The second [3,1]D level of four electrons on a many-valley donor of charge 11, from its neighbours in Z

In an isotropic effective-mass model, four electrons with spin and valley labels are bound to a fixed charge Z = 11. In the continuum and in effective hartree, H = Σᵢ(pᵢ²/2 − 11/rᵢ) + Σᵢ<ⱼ 1/rᵢⱼ. The sector [3,1]D has an orbital function of Young symmetry [3,1] (three electrons can share an orbital, but not four), L = 2 and even parity, with multiplets at E₁ ≤ E₂ ≤ …. Separate calculations give lower bounds on Y = E₁ + E₂ for two other values of the attracting charge Z, and for each two orthonormal trial states whose sums have kinetic energy at most T, ⟨Σ1/rᵢ⟩ at least A and repulsion at most B:
Z | Y ≥ | T | A | B
10 | −268.3848 | 268.3632 | 57.4664 | 37.9387
18 | −925.6650 | 925.6494 | 106.8551 | 72.0933
For Z = 11 it's also known that −165.2614 ≤ E₁ ≤ −165.2293.
What do these prove about E₂ at Z = 11, with no new integrals?

Bounds are rounded outwards (lower ones down, upper ones up), with square roots rounded up, and Y/Z² and levels without repulsion down. Gaps come from the printed bounds.

E₂ isn't a minimum over states, but by Ky Fan's principle Y is a minimum over orthonormal pairs (in one component of each multiplet), so each row gives an upper bound T − 11A + B. Shrinking all lengths by s makes that s²T − s(11A − B), whose least value is −(11A − B)²/(4T).
From Z = 10: 11A − B = 594.1917, so Y ≤ −325.8285 as it stands, and Y ≤ −328.9047 at s ≈ 1.1071.
From Z = 18: 11A − B = 1103.3128, so Y ≤ −177.6634 as it stands, and Y ≤ −328.7689 at s ≈ 0.5960.

Without repulsion the sector begins with 1s³3d at −188.2223; 1s³4d at −185.2813, so Y ≥ −(889/288)Z² ≥ −373.5035. Gaps below are measured from −328.9047, relative to the 44.5988 between these two.

1. In lengths 1/Z, H/Z² has a unit attracting charge and a positive repulsion of strength 1/Z. So Y/Z² can only rise as Z falls, and Y ≥ (11/18)² × (−925.6650) ≥ −345.6959, a gap of 38%.
2. A minimum of linear functions of Z is concave, and lies above its chords. As 11 = (7/8)·10 + (1/8)·18, Y ≥ (7/8)(−268.3848) + (1/8)(−925.6650) ≥ −350.5449, a gap of 49%. Even −(889/288)Z² alone would lose (889/288) × 1 × 7 = 21.6 to this chord, against the 21.6 lost here.
3. Likewise Y/Z² is concave in 1/Z. As 1/11 = (35/44)/10 + (9/44)/18, Y ≥ 121[(35/44)(−2.6838480) + (9/44)(−2.8569908)] ≥ −329.0309, a gap of 0.28%.
4. By the dilation above, √(−Y) is a maximum of the linear functions (ZA − B)/(2√T), so it's convex in Z. Then √(−Y) ≤ (7/8) × 16.382455 + (1/8) × 30.424744, and Y ≥ −328.9777, a gap of 0.16%.
5. Its slope never exceeds the limit √(889/288), so Z = 10 alone gives √(−Y) ≤ 16.382455 + 1 × 1.756931, and Y ≥ −329.0374, a gap of 0.30%.

Thus −328.9777 ≤ Y ≤ −328.9047, by step 4. Subtracting the opposite bounds on E₁ gives −163.7484 ≤ E₂ ≤ −163.6433, and E₂ − E₁ ≥ 1.4809. Uncertified, an interpolation of separate variational energies at Z = 4, 6, 10 and 18 gives Y ≈ −328.9164, and step 4 with those energies as inputs gives −328.9555. So of the gap of 0.0730, about 0.0117 is in the borrowed trial states, 0.0391 in the chord and 0.0222 in the given lower bounds.